Enclosing the natural occupation numbers of CP⁻

CP⁻ has a bond of 1.60 Å, with z pointing from C to P. Ĥ is the Coulomb Hamiltonian of 10 electrons (12 more are frozen) in 8 orbitals: 5σ² 6σ² 7σ² 2π⁴ of Hartree–Fock (RHF) in aug-cc-pVDZ, and the 3 virtual combinations closest to the STO-3G space. Its rounded integrals define a finite-basis problem, not the continuum one. Energies are in mEh, with totals counted from E(RHF) = −378.538 Eh. The Fock levels are 5σ −696 (52% on C), 6σ −337 (63% on P), 7σ −161 (68% on C), 2π −128 (62% on P), 3π 449 (62% on C) and 8σ 862 (57% on P). Percentages are uncertified weights of orbitals on atoms and, below, of vectors in excitations i → a of the RHF determinant (only the largest are listed).

ψ is the lowest of 328 ¹A₁ states (in C₂v), and n₁ ≥ … ≥ n₈ are the eigenvalues of its spin-summed one-electron density matrix. Given sharp floors L under its energy and β under the next level, bound them from the energies E and occupations of trial states φ: configuration interaction truncated by excitation rank. Bounds are rounded outwards. Widths are taken from the printed bounds; other table entries, intermediate steps and diagnostics use unrounded values.

As an exception, sums of occupations come from their rounded bounds. The margin (±) from Weyl's inequality is rounded up.

The second ¹A₁ level (94% 2π → 3π), rounded down, is β = 184. A verified Cholesky factorization of Ĥ − β plus a rank-one term proves that only ψ lies below it (this step needs the whole matrix, and is not timed below). A converged Temple bound gives L ≈ −93.819. By Eckart, the angle between φ and ψ has sin²θ ≤ (E − L)/(β − L). Half of any orbital's occupation is a probability, sin²α, and no measurement separates two states by more than their angle, so α moves by at most θ. By min–max this holds for each n_k.

CISDT lies 5.1586 above L, so θ ≤ arcsin √(5.1586/277.819) ≈ 0.1367. Its n₆ = 0.0544 has α = 0.1657, so ψ's lies between 2 sin²(0.1657 − θ) and 2 sin²(0.1657 + θ), in [0.001, 0.178]. Its n₅ = 1.9541 has α = 1.4188, so ψ's lies between 2 sin²(1.4188 − θ) and 2 sin²(1.4188 + θ), in [1.837, 2]. Weyl's inequality with the trace distance gives only n₆ = 0.0544 ± 0.273, which does not even prove it positive. The last column divides by the uncertified true n₆ = 0.0637.
φ | dimension | ms to find φ | E − L | θ ≤ | true θ (uncertified) | n₅ of φ | of ψ | n₆ of φ | of ψ | width/n₆
RHF | 1 | <0.1 | 93.8 | 0.621 | 0.28 | 2 | [1.324, 2] | 0 | [0, 0.676] | 11
CISD | 44 | 0.2 | 7.20 | 0.162 | 0.062 | 1.9573 | [1.815, 2] | 0.0498 | [0, 0.199] | 3.1
CISDT | 127 | 0.4 | 5.16 | 0.137 | 0.052 | 1.9541 | [1.837, 2] | 0.0544 | [0.001, 0.178] | 2.8
CISDTQ | 251 | 2 | 0.321 | 0.0340 | 0.011 | 1.9465 | [1.922, 1.967] | 0.0626 | [0.041, 0.089] | 0.75
CISDTQ5 | 309 | 2 | 0.0470 | 0.0131 | 0.0039 | 1.9457 | [1.936, 1.954] | 0.0636 | [0.054, 0.073] | 0.30

With CISDTQ5's θ ≤ 0.0131:
occupation | φ's natural orbital | in φ | α | in ψ
n₁ | 56% 5σ | 1.9962 | 1.5272 | [1.9936, 1.9982]
n₂ | 68% 6σ | 1.9830 | 1.4784 | [1.9778, 1.9875]
n₃ | 64% 7σ | 1.9769 | 1.4631 | [1.970, 1.983]
n₄, n₅ | 100% 2π | 1.9457 | 1.4052 | [1.936, 1.954]
n₆, n₇ | 100% 3π | 0.0636 | 0.1792 | [0.054, 0.073]
n₈ | 100% 8σ | 0.0255 | 0.1132 | [0.020, 0.032]

The weak occupations, from n₆ on, add up to [0.128, 0.178], while 10 less the others gives [0.123, 0.187]. Between 0.02 and 1.98, a common rule for choosing active orbitals, lie n₄ to n₇, and n₂, n₃ and n₈ remain undecided. Lowering L by 0.1 would widen n₆ to [0.048, 0.081], by 1 to [0.027, 0.114] and by 10 to [0, 0.258].

Varying C–P, with new orbitals, CISDTQ5 gives:
C–P | E − L | β − L | θ ≤ | n₅ of φ | of ψ | n₆ of φ | of ψ
1.40 Å | 0.0273 | 351 | 0.00882 | 1.9584 (2π) | [1.953, 1.964] | 0.0492 (3π) | [0.043, 0.055]
1.60 Å | 0.0470 | 278 | 0.0131 | 1.9457 (2π) | [1.936, 1.954] | 0.0636 (3π) | [0.054, 0.073]
1.90 Å | 0.0845 | 195 | 0.0208 | 1.9204 (2π) | [1.903, 1.936] | 0.0910 (3π) | [0.074, 0.110]
2.20 Å | 0.115 | 139 | 0.0288 | 1.8870 (2π) | [1.858, 1.913] | 0.1260 (3π) | [0.099, 0.156]
2.60 Å | 0.0932 | 78 | 0.0346 | 1.8257 (2π) | [1.784, 1.863] | 0.1901 (3π) | [0.151, 0.233]